A Schur complement for the Ising model in a tilted field on an open chain of four sites

The bonds ⟨ij⟩ are 1–2, 2–3, 3–4. With Pauli matrices, H = Σ J ZᵢZⱼ − Σ h Xᵢ − Σ b Zᵢ. Enclose the lowest eigenvalue E₀ for
  (a) J = −2; h = 2 on sites 1, 4 and 3 elsewhere; b = 1
  (b) J = −1; h = 1; b = 1
  (c) J = −1 on 2–3 and 1 elsewhere; h = 1 on sites 1, 4 and 2 elsewhere; b = 2

Bounds, including intermediate ones, are rounded outwards (lower ones down, upper ones up). Percentages come from the rounded numbers as printed.

(a) No off-diagonal element is positive, so by Perron–Frobenius some ground state is nonnegative and has every symmetry. Up to the site permutation (1 4)(2 3), the amplitudes (with their weights) are ψ₁ on ↑↑↑↑ (1), ψ₂ on ↓↑↑↑ (2), ψ₃ on ↑↓↑↑ (2), ψ₄ on ↓↓↑↑ (2), ψ₅ on ↓↑↓↑ (2), ψ₆ on ↓↑↑↓ (1), ψ₇ on ↑↓↓↑ (1), ψ₈ on ↓↓↓↑ (2), ψ₉ on ↓↓↑↓ (2), ψ₁₀ on ↓↓↓↓ (1). The weight w counts the configurations that share an amplitude. H is symmetric for the squared norm Σ wψ², and ⟨H⟩ = Σ wψ(Hψ)/Σ wψ². On the amplitudes, H acts as
  (Hψ)₁ = −10ψ₁ − 4ψ₂ − 6ψ₃
  (Hψ)₂ = −2ψ₁ − 4ψ₂ − 3ψ₄ − 3ψ₅ − 2ψ₆
  (Hψ)₃ = −3ψ₁ − 2ψ₄ − 2ψ₅ − 3ψ₇
  (Hψ)₄ = −3ψ₂ − 2ψ₃ − 2ψ₄ − 3ψ₈ − 2ψ₉
  (Hψ)₅ = −3ψ₂ − 2ψ₃ + 6ψ₅ − 3ψ₈ − 2ψ₉
  (Hψ)₆ = −4ψ₂ + 2ψ₆ − 6ψ₉
  (Hψ)₇ = −6ψ₃ + 2ψ₇ − 4ψ₈
  (Hψ)₈ = −3ψ₄ − 3ψ₅ − 2ψ₇ − 2ψ₁₀
  (Hψ)₉ = −2ψ₄ − 2ψ₅ − 3ψ₆ + 4ψ₉ − 3ψ₁₀
  (Hψ)₁₀ = −4ψ₈ − 6ψ₉ − 2ψ₁₀

Single out ψ₁, which has the lowest diagonal entry. Call its index a, and write Hₐₖ for the coefficient of ψₖ in (Hψ)ₐ. The block Q of the other amplitudes has no positive off-diagonal element. So for any positive vector u, it exceeds the diagonal matrix of the ratios dₖ = (Qu)ₖ/uₖ by a sum of squares. Eliminating those amplitudes then proves H ≥ E, if E is below every dₖ and Σₖ HₐₖHₖₐ/(dₖ − E) ≤ Hₐₐ − E. With u = (1, …, 1) the ratios are −12, −7, −12, −4, −8, −8, −10, −6, −12, and E = −14.99 passes:
  8/(−12 + 14.99) + 18/(−7 + 14.99) ≤ 4.9285 ≤ −10 + 14.99 = 4.99.

With u = (5, 4, 3, 2, 3, 3, 2, 2, 2) the ratios are −41/5, −19/4, −13, −21/2, −26/3, −26/3, −25/2, −17/2, −12, and E = −13.55 passes:
  8/(−41/5 + 13.55) + 18/(−19/4 + 13.55) ≤ 3.5408 ≤ −10 + 13.55 = 3.55.

For an upper bound, ψ = (26, 9, 8, 5, 3, 3, 4, 3, 2, 2) has Hψ = (−344, −118, −106, −66, −38, −42, −52, −36, −23, −28) and ⟨H⟩ = (−8944 − 2124 − 1696 − 660 − 228 − 126 − 208 − 216 − 92 − 56)/(676 + 162 + 128 + 50 + 18 + 9 + 16 + 18 + 8 + 4) ≤ −13.1772. Second-order perturbation theory, Hₐₐ − Σₖ HₐₖHₖₐ/(Hₖₖ − Hₐₐ), gives −10 − 4/3 − 9/5 ≈ −13.133, provably too high.

Hence −13.55 ≤ E₀ ≤ −13.1772, a gap of 12% of the trial energy's depth below the best unsymmetrized configuration (at −10). Numerically (uncertified) E₀ ≈ −13.1823, so the lower bound has 99% of the slack.

(b) Now
  (Hψ)₁ = −7ψ₁ − 2ψ₂ − 2ψ₃
  (Hψ)₂ = −ψ₁ − 3ψ₂ − ψ₄ − ψ₅ − ψ₆
  (Hψ)₃ = −ψ₁ − ψ₃ − ψ₄ − ψ₅ − ψ₇
  (Hψ)₄ = −ψ₂ − ψ₃ − ψ₄ − ψ₈ − ψ₉
  (Hψ)₅ = −ψ₂ − ψ₃ + 3ψ₅ − ψ₈ − ψ₉
  (Hψ)₆ = −2ψ₂ + ψ₆ − 2ψ₉
  (Hψ)₇ = −2ψ₃ + ψ₇ − 2ψ₈
  (Hψ)₈ = −ψ₄ − ψ₅ − ψ₇ + ψ₈ − ψ₁₀
  (Hψ)₉ = −ψ₄ − ψ₅ − ψ₆ + 3ψ₉ − ψ₁₀
  (Hψ)₁₀ = −2ψ₈ − 2ψ₉ + ψ₁₀

Single out ψ₁. With u = (1, …, 1) the ratios are −6, −4, −5, −1, −3, −3, −3, −1, −3, and E = −8.42 passes:
  2/(−6 + 8.42) + 2/(−4 + 8.42) ≤ 1.2790 ≤ −7 + 8.42 = 1.42.

With u = (10, 7, 3, 2, 3, 2, 1, 1, 1) the ratios are −19/5, −2, −22/3, −13/2, −19/3, −7, −7, −6, −3, and E = −7.84 passes:
  2/(−19/5 + 7.84) + 2/(−2 + 7.84) ≤ 0.8376 ≤ −7 + 7.84 = 0.84.

For an upper bound, ψ = (28, 7, 5, 2, 1, 2, 1, 0, 0, 0) has Hψ = (−220, −54, −37, −14, −9, −12, −9, −4, −5, 0) and ⟨H⟩ = (−6160 − 756 − 370 − 56 − 18 − 24 − 9)/(784 + 98 + 50 + 8 + 2 + 4 + 1) = −7393/947 ≤ −7.8067. Second-order perturbation theory gives −7 − 1/2 − 1/3 ≈ −7.833, within the bounds.

Hence −7.84 ≤ E₀ ≤ −7.8067, a gap of 4.1% of the trial energy's depth below the best unsymmetrized configuration (at −7). Numerically E₀ ≈ −7.8199, so the lower bound has 60% of the slack.

(c) Now
  (Hψ)₁ = −7ψ₁ − 2ψ₂ − 4ψ₃
  (Hψ)₂ = −ψ₁ − 5ψ₂ − 2ψ₄ − 2ψ₅ − ψ₆
  (Hψ)₃ = −2ψ₁ − 3ψ₃ − ψ₄ − ψ₅ − 2ψ₇
  (Hψ)₄ = −2ψ₂ − ψ₃ + 3ψ₄ − 2ψ₈ − ψ₉
  (Hψ)₅ = −2ψ₂ − ψ₃ − ψ₅ − 2ψ₈ − ψ₉
  (Hψ)₆ = −2ψ₂ − 3ψ₆ − 4ψ₉
  (Hψ)₇ = −4ψ₃ − 3ψ₇ − 2ψ₈
  (Hψ)₈ = −2ψ₄ − 2ψ₅ − ψ₇ + 3ψ₈ − ψ₁₀
  (Hψ)₉ = −ψ₄ − ψ₅ − 2ψ₆ + 5ψ₉ − 2ψ₁₀
  (Hψ)₁₀ = −2ψ₈ − 4ψ₉ + 9ψ₁₀

Single out ψ₁. With u = (15, 17, 5, 7, 6, 12, 3, 2, 1) the ratios are −7, −87/17, −8, −62/7, −28/3, −55/6, −28/3, −8, −5, and E = −9.58 passes:
  2/(−7 + 9.58) + 8/(−87/17 + 9.58) ≤ 2.5680 ≤ −7 + 9.58 = 2.58.

For an upper bound, ψ = (27, 10, 12, 3, 4, 4, 8, 2, 1, 0) has Hψ = (−257, −95, −113, −28, −41, −36, −76, −16, −10, −8) and ⟨H⟩ = (−6939 − 1900 − 2712 − 168 − 328 − 144 − 608 − 64 − 20)/(729 + 200 + 288 + 18 + 32 + 16 + 64 + 8 + 2) ≤ −9.4937. Second-order perturbation theory gives −7 − 1 − 2 = −10, provably too low.

Hence −9.58 ≤ E₀ ≤ −9.4937, a gap of 3.5% of the trial energy's depth below the best unsymmetrized configuration (at −7). Numerically E₀ ≈ −9.4991, so the lower bound has 94% of the slack.